SU(4) electrons at fillings 1/2, 3/5 and 5/2 of the lowest Landau level, near a stronger dielectric

Electrons with four degenerate flavours on the infinite plane are confined to the lowest Landau level, with ν particles per flux quantum. Lengths are in magnetic lengths ℓ, and energies in e²/ℓ. A half-space with 9 times the host's permittivity begins at distance 0.8, which gives each unit charge an image −0.8. The pair potential is v(r) = 1/r − 0.8/√(r² + 2.56), with transform v̂(k) = 2π(1 − 0.8 exp(−1.6k))/k. We bound ε, the least interaction energy per particle less the uniform mean field, over all flavour states, in this projected model.

Bounds are rounded outwards: lower ones and their terms down, and upper ones (the trial states' energies) up. Gaps and percentages come from the printed numbers.

The guiding centres Rⱼ have a structure factor s = ⟨|Σⱼ exp(ik·Rⱼ)|²⟩/N ≥ 0, averaged over angles and without the mean density's peak. Write x = k² and [f] = ∫s f exp(−x/2) dx. A particle has on average aₘ = 2ν − 2(−1)ᵐ + [Lₘ] ≥ 0 partners of relative angular momentum m, with Laguerre's Lₘ(x). Swapping a pair's flavours gives −(−1)ᵐ, so the SU(4) generators' structure factor, also nonnegative, has moments [Lₘ]′ = 15/2 − (5/4)aₘ for even m and −15/2 + (3/4)aₘ for odd m. Pairs of holes can't be negative in number either, so aₘ ≥ 20 − 40/ν for odd m and 12 − 24/ν for even m. With U = v̂/(4π), ε = ε₀ + [U]/2, where ε₀ = −½∫U exp(−x/2) dx = −0.42905, rounded down. Since s ≥ 0, any W ≤ U has [W] ≤ [U], and any Y ≥ 0 has [Y] ≥ 0. A certificate is a W whose moment the constraints bound from below. Interval arithmetic proves each inequality for all x > 0.

ν = 1/2.
W = 0.322L₀ + 0.027L₁ = 0.349 − 0.027x ≤ U

x | 0.5 | 1 | 2 | 4 | 7 | 10 | 15
U | 0.5246 | 0.4192 | 0.3241 | 0.2418 | 0.1868 | 0.1573 | 0.1289
W | 0.3355 | 0.3220 | 0.2950 | 0.2410 | 0.1600 | 0.0790 | −0.0560

So [W] = 0.59 − 0.698ν + 0.322a₀ + 0.027a₁, and ε ≥ −0.42905 + 0.12050 = −0.30855.

ν = 3/5.
W = 0.2989L₀ + 0.0201L₁ = 0.319 − 0.0201x ≤ U

x | 0.5 | 1 | 2 | 5 | 7 | 10 | 15
U | 0.5246 | 0.4192 | 0.3241 | 0.2186 | 0.1868 | 0.1573 | 0.1289
W | 0.3090 | 0.2989 | 0.2788 | 0.2185 | 0.1783 | 0.1180 | 0.0175

So [W] = 0.5576 − 0.638ν + 0.2989a₀ + 0.0201a₁, and ε ≥ −0.42905 + 0.08740 = −0.34165.

ν = 5/2. No short certificate was found that gains much.

Upper bounds come from Hartree–Fock states with full flavours and one partly filled. Uniform occupation f of a flavour gives its particles fε₀.

State | ν = 1/2 | ν = 3/5 | ν = 5/2
uniform occupation | −0.2145 | −0.2574 | −0.3861
stripes | −0.2644 (period 3.9) | −0.2963 (period 4) | −0.3961 (period 3.9)
triangular Wigner crystal | −0.2695 | −0.3033 (of holes) | −0.3971
triangular crystal of 2-particle bubbles | −0.2631 | −0.2925 (of holes) | −0.3958

Optimized lower bounds follow, first from the pair constraints up to a given m, and last with one group of them left out.

Constraints | ν = 1/2 | ν = 3/5 | ν = 5/2 | Time
s ≥ 0 alone | −0.4291 | −0.4291 | −0.4291 | –
m ≤ 1 | −0.3082 | −0.3416 | −0.4291 | 0.05 s
m ≤ 3 | −0.3082 | −0.3416 | −0.4291 | 0.06 s
m ≤ 5 | −0.3082 | −0.3414 | −0.4291 | 0.07 s
m ≤ 7 | −0.3081 | −0.3410 | −0.4291 | 0.1 s
m ≤ 11 | −0.3077 | −0.3410 | −0.4291 | 0.1 s
m ≤ 15 | −0.3077 | −0.3410 | −0.4291 | 0.2 s
m ≤ 19 | −0.3077 | −0.3410 | −0.4291 | 0.3 s
m ≤ 19 without aₘ ≥ 0 | −0.4291 | −0.4291 | −0.4291 | –
m ≤ 19 without the flavour channel | −0.3077 | −0.3410 | −0.4291 | –
m ≤ 19 without hole pairs | – | – | −0.4291 | –

With gaps relative to the best trial energy:
At ν = 1/2, −0.3077 ≤ ε ≤ −0.2695 (14%); at maximal polarization, the pair constraints of the one partly filled flavour give ε ≥ −0.3046.
At ν = 3/5, −0.3410 ≤ ε ≤ −0.3033 (12%); at maximal polarization, the pair constraints of the one partly filled flavour give ε ≥ −0.3210.
At ν = 5/2, −0.4291 ≤ ε ≤ −0.3971 (8.1%); at maximal polarization, the pair constraints of the one partly filled flavour give ε ≥ −0.4042.

The first amplitudes at the relaxations' optima are uncertified, and 0 means under 0.0005. They're left out for ν = 5/2.

m | 0 | 1 | 2 | 3 | 4 | 5 | 6 | 7
pseudopotential Vₘ | 0.539 | 0.172 | 0.105 | 0.0779 | 0.0636 | 0.0546 | 0.0484 | 0.0439
ν = 1/2: aₘ with pair constraints | 0 | 0 | 0.19 | 4.70 | 1.05 | 0 | 0 | 0
in the best trial state | 0 | 1.17 | 0 | 2.58 | 0 | 1.99 | 0 | 1.50
ν = 3/5: aₘ with pair constraints | 0 | 0 | 2.41 | 3.68 | 0 | 0 | 0 | 0
in the best trial state | 0 | 1.72 | 0 | 2.67 | 0 | 2.74 | 0 | 2.19